Six strictly correlated electrons in a dome-shaped dot with a dome-shaped core

In the continuous plane, six electrons have a density ρ that is the sum of a part ∝ (1 − r²/4)³ for r < 2, holding 1.5, and a part ∝ (1 − r²/100)³ for r < 10, holding 4.5. Pairs at distance d repel with w = 1/d. V is the least mean repulsion of any plan, a joint distribution of the 6 positions with density ρ.

Bounds on V are rounded outwards (lower ones down, upper ones up), and percentages come from the printed numbers.

A first bound uses only ∫r²ρ = 1.5·0.8 + 4.5·20 = 91.2. As Σ_{i<j} d² = 6Σ|r_i|² − |Σr_i|², the mean d² of the 15 pairs is at most (2/5)·91.2 = 36.48, and since w is falling and convex in d², V is at least 15 times w at that d²: V ≥ 2.48.

Upper bounds. The mean number N(r) within r is 1, 2, … at r = 0.878, 1.72, 3.10, 4.28, 5.60. Cut ρ into 2400 thin annuli of equal weight, deal them into 400 equally likely configurations, optimize each one's angles and rotate it at random. Placing electrons at N(r) = t, 1 + t, 2 + t, … for 0 < t < 1 gives V ≤ 3.49748, the zigzag t, 2 − t, 2 + t, 4 − t, 4 + t, … gives 3.43482, and annealing the deal gives 3.43209 (4 s).

Lower bounds. Suppose w ≥ g = u(r) + u(r′) + Σ_{l≤L} K_l(r, r′) cos lθ at all radii and mutual angles θ, where each kernel K_l is positive semidefinite. Summed over all pairs and self-pairs, its term is a sum of squared multipole moments, which average at least those of ρ (zero for l > 0). So V ≥ 5∫ρu + ½∬ρρK₀ − ½Σ∫ρK_l(r, r). A semidefinite program finds g in 18 radial splines, and interval arithmetic checks it everywhere, lowering it slightly where needed. Gaps to the best plan are relative to its repulsion:
L | unknowns | V ≥ | gap | time | g at r = r′ = 3.1
0 | 171 | 2.93999 | 14% | 3 s | 0.161
1 | 342 | 3.37834 | 1.6% | 5 s | 0.221 + 0.070 cos θ
2 | 513 | 3.42947 | 0.076% | 7 s | 0.248 + 0.107 cos θ + 0.021 cos 2θ
3 | 684 | 3.42972 | 0.069% | 6 s | 0.248 + 0.106 cos θ + 0.020 cos 2θ
4 | 855 | 3.43005 | 0.059% | 6 s | 0.248 + 0.107 cos θ + 0.021 cos 2θ
Terms of g under 0.0005 in size are left out.

So 3.43005 ≤ V ≤ 3.43209. What follows is uncertified.

The bound's derivative approximates the Kantorovich potential v = δV/δρ; a trap −v would balance the repulsion. The last three columns are averages over the best plan, for an electron at r and for the count within r:
r | N(r) | ρ | v − v(7.4) | r² × outward force | distance to nearest neighbour | count's variance
0.35 | 0.20 | 0.49 | 1.53 | 0.03 | 1.8 | 0.16
0.64 | 0.60 | 0.40 | 1.44 | 0.15 | 1.7 | 0.24
0.96 | 1.14 | 0.27 | 1.32 | 0.37 | 1.7 | 0.25
1.3 | 1.63 | 0.15 | 1.18 | 0.70 | 1.9 | 0.27
2 | 2.18 | 0.051 | 0.909 | 1.40 | 2.1 | 0.16
2.8 | 2.75 | 0.045 | 0.667 | 2.05 | 2.9 | 0.22
3.4 | 3.25 | 0.040 | 0.526 | 2.46 | 3.4 | 0.19
4 | 3.76 | 0.034 | 0.409 | 2.83 | 3.9 | 0.18
4.7 | 4.34 | 0.027 | 0.295 | 3.28 | 4.3 | 0.42
5.4 | 4.87 | 0.020 | 0.200 | 3.62 | 4.7 | 0.11
6.3 | 5.40 | 0.013 | 0.0984 | 3.99 | 5.3 | 0.25
7.4 | 5.81 | 0.0053 | 0 | 4.30 | 6.3 | 0.15

How closely the rounded series for g follow w at r = r′ = 3.1 (rounded and not yet lowered, they can slightly exceed it):
θ | w | L = 1 | L = 2 | L = 4
15° | 1.236 | 0.289 | 0.370 | 0.370
30° | 0.623 | 0.282 | 0.351 | 0.351
45° | 0.421 | 0.270 | 0.324 | 0.324
60° | 0.323 | 0.256 | 0.291 | 0.291
75° | 0.265 | 0.239 | 0.258 | 0.258
90° | 0.228 | 0.221 | 0.227 | 0.227
105° | 0.203 | 0.203 | 0.202 | 0.202
120° | 0.186 | 0.186 | 0.184 | 0.184
150° | 0.167 | 0.160 | 0.166 | 0.166
180° | 0.161 | 0.151 | 0.162 | 0.162

Each program's dual is a relaxed pair distribution. In any plan 6 + 2⟨Σ_{i<j} cos lθ⟩ is a mean square, but these distributions need to keep it nonnegative only for l ≤ L:
l | L = 1 | L = 2 | L = 4 | plan
1 | 0.4 | 0.1 | 0.05 | 0.03
2 | −17 | 3 | 3 | 2.9
3 | 15 | −1.4 | 0.4 | 0.2
4 | 20 | 21 | 22 | 21
5 | −3 | −2.7 | 0.2 | 1.4
6 | 2.2 | 6 | 10 | 7

Some of the plan's configurations, as radii and angles from the outermost, with their repulsion before rounding:
7.8 at 0°, 4.1 at 144°, 3.9 at 230°, 2.0 at 62°, 1.8 at 313°, 0.25 at 177°: repulsion 3.41
7.0 at 0°, 4.5 at 163°, 3.8 at 252°, 2.4 at 78°, 1.3 at 334°, 0.44 at 177°: repulsion 3.42
6.5 at 0°, 4.8 at 171°, 3.6 at 261°, 2.7 at 85°, 1.1 at 346°, 0.58 at 180°: repulsion 3.44
6.1 at 0°, 5.2 at 177°, 3.3 at 267°, 3.0 at 89°, 0.97 at 356°, 0.70 at 180°: repulsion 3.43
5.7 at 0°, 5.6 at 176°, 3.4 at 268°, 2.9 at 88°, 0.85 at 355°, 0.82 at 181°: repulsion 3.43